Temple's bound with a proved gap for a 12-site piece of the triangular lattice in the Hubbard model

The sites, with one orbital each, lie on a triangular grid:

 1   2   3       4
   5   6   7   8   9
        10  11  12

The 21 nearest-neighbour bonds are 1–2–3, 5–6–7–8–9, 10–11–12, 1–5, 2–5, 2–6, 3–6, 3–7, 4–8, 4–9, 6–10, 7–10, 7–11, 8–11, 8–12 and 9–12. The Hamiltonian is H = −Σ tᵢⱼhᵢⱼ + U Σ nᵢ↑nᵢ↓, where hᵢⱼ = Σσ (c†ᵢσ cⱼσ + h.c.) hops along a bond. The hopping tᵢⱼ is 1.5 on 7–8, and 1 on the other bonds, with U = 6.

With five electrons and total spin 1/2, this finite lattice model has 8,580 multiplets, with energies E₀ ≤ E₁ ≤ …. We bound E₀ from both sides, using only products of the Hamiltonian with vectors.

Bounds are rounded outwards: lower ones (including Temple's ρ) down, and upper ones (the mean energies) up. Differences and percentages come from the printed numbers.

Temple's inequality says that a state with mean energy m and variance σ² gives E₀ ≥ m − σ²/(ρ − m), provided that m < ρ ≤ E₁. It follows from ⟨(H − E₀)(H − ρ)⟩ ≥ 0. A Ritz value for E₁ is an upper bound, so it can't serve as ρ. But the repulsion is positive, so no level Eⱼ falls as U grows, and at U = 0 all are known. The one-electron levels are −4.0039, −2.9446, −1.6893, −0.6853, −0.1091, 0.1388, 0.7047, 1, 1.4948, 1.6135, 2.0497 and 2.4306. Listing their occupations from the lowest up, the free doublets begin:

level | occupations | energy
E₀ | 221 | −15.5863
E₁ | 2201 | −14.5823
E₂ | 212 | −14.3310
E₃ | 22001 | −14.0061
E₄ | 220001 | −13.7582
E₅–E₆ | 2111 | −13.3270
E₇ | 122 | −13.2717

The free E₁ gives ρ = −14.583, but at U = 6 the best trial state has m = −13.6315838, which is above it. So start from E₇ ≥ −13.272 and raise U in steps, with the start and the steps planned from the numerical low spectrum up to the final U. Eⱼ ≥ x means that at most j levels lie below x, so finding i of them in a window under x leaves at most j − i below the window, there and at all larger U. Residuals verify each value to 10⁻⁴ (0.3 s in all, without the planning).

U | known | eigenvalues found below that | conclusion
0.05 | E₇ ≥ −13.272 | −13.2996, −13.3000 | E₅ ≥ −13.301
0.85 | E₅ ≥ −13.301 | −13.3182 | E₄ ≥ −13.319
1.55 | E₄ ≥ −13.319 | −13.3348 | E₃ ≥ −13.335
2.3 | E₃ ≥ −13.335 | −13.3490 | E₂ ≥ −13.350
3.2 | E₂ ≥ −13.350 | −13.3658 | E₁ ≥ −13.366

So ρ = −13.366 is valid at U = 6, whereas such a chain from E₄ or E₅ is estimated to end near −13.80 or −13.39. The trial states are Lanczos vectors grown from the free ground doublet, which has Σ⟨nᵢ↑nᵢ↓⟩ = 0.01798 + 0.07557 + 0.02024 + 0.01343 + 0.04313 + 0.07154 + 0.07279 + 0.09547 + 0.03841 + 0.02084 + 0.03609 + 0.02731 = 0.53280, and so m ≈ −15.5863 + 6×0.53280. The tridiagonal matrix begins with −12.39, −1.25, 6.09, −0.55, 1.68 on its diagonal and 3.69, 4.40, 7.61, 5.94 beside it. Lehmann's bound is Temple's for the vector of the same Krylov space that makes it highest. Widths are shares of the 1.24 that m gains in all.

Lanczos steps | m ≥ E₀ | σ² | ρ − m | Temple | width | Lehmann | width
0 | −12.389 | 13.6 | −0.977 | no bound | – | no bound | –
1 | −13.502 | 1.61 | 0.136 | −25.4 | 960% | −24.8 | 911%
2 | −13.589 | 0.276 | 0.223 | −14.83 | 100% | −14.64 | 85%
3 | −13.617 | 0.0979 | 0.251 | −14.01 | 32% | −13.90 | 23%
4 | −13.625 | 0.0390 | 0.259 | −13.78 | 13% | −13.721 | 7.7%
6 | −13.6303 | 0.00737 | 0.2643 | −13.659 | 2.3% | −13.645 | 1.2%
8 | −13.6312 | 0.00157 | 0.2652 | −13.6372 | 0.48% | −13.6344 | 0.26%
10 | −13.63150 | 0.000468 | 0.26550 | −13.6333 | 0.15% | −13.63230 | 0.065%
12 | −13.63156 | 0.000117 | 0.26556 | −13.63201 | 0.036% | −13.63177 | 0.017%
15 | −13.6315838 | 0.0000143 | 0.2655838 | −13.631638 | 0.0044% | −13.631610 | 0.0021%

Taking E₀ ≈ −13.6315838, after three steps the upper bound is off by 0.015 and Temple's by 0.38. The inequality allows the admixed states to sit at ρ, 0.266 above E₀, while their typical excitation energy σ²/(m − E₀) is 0.0979/0.015 ≈ 6.5. The numerical E₁ ≈ −12.777 in place of ρ would narrow Temple's last bracket by a factor of 3.22. Temple's last bound is −13.631638, and Lehmann's best gives −13.631610 ≤ E₀ ≤ −13.6315838. This doublet is nondegenerate, with the next at least 0.2655838 higher.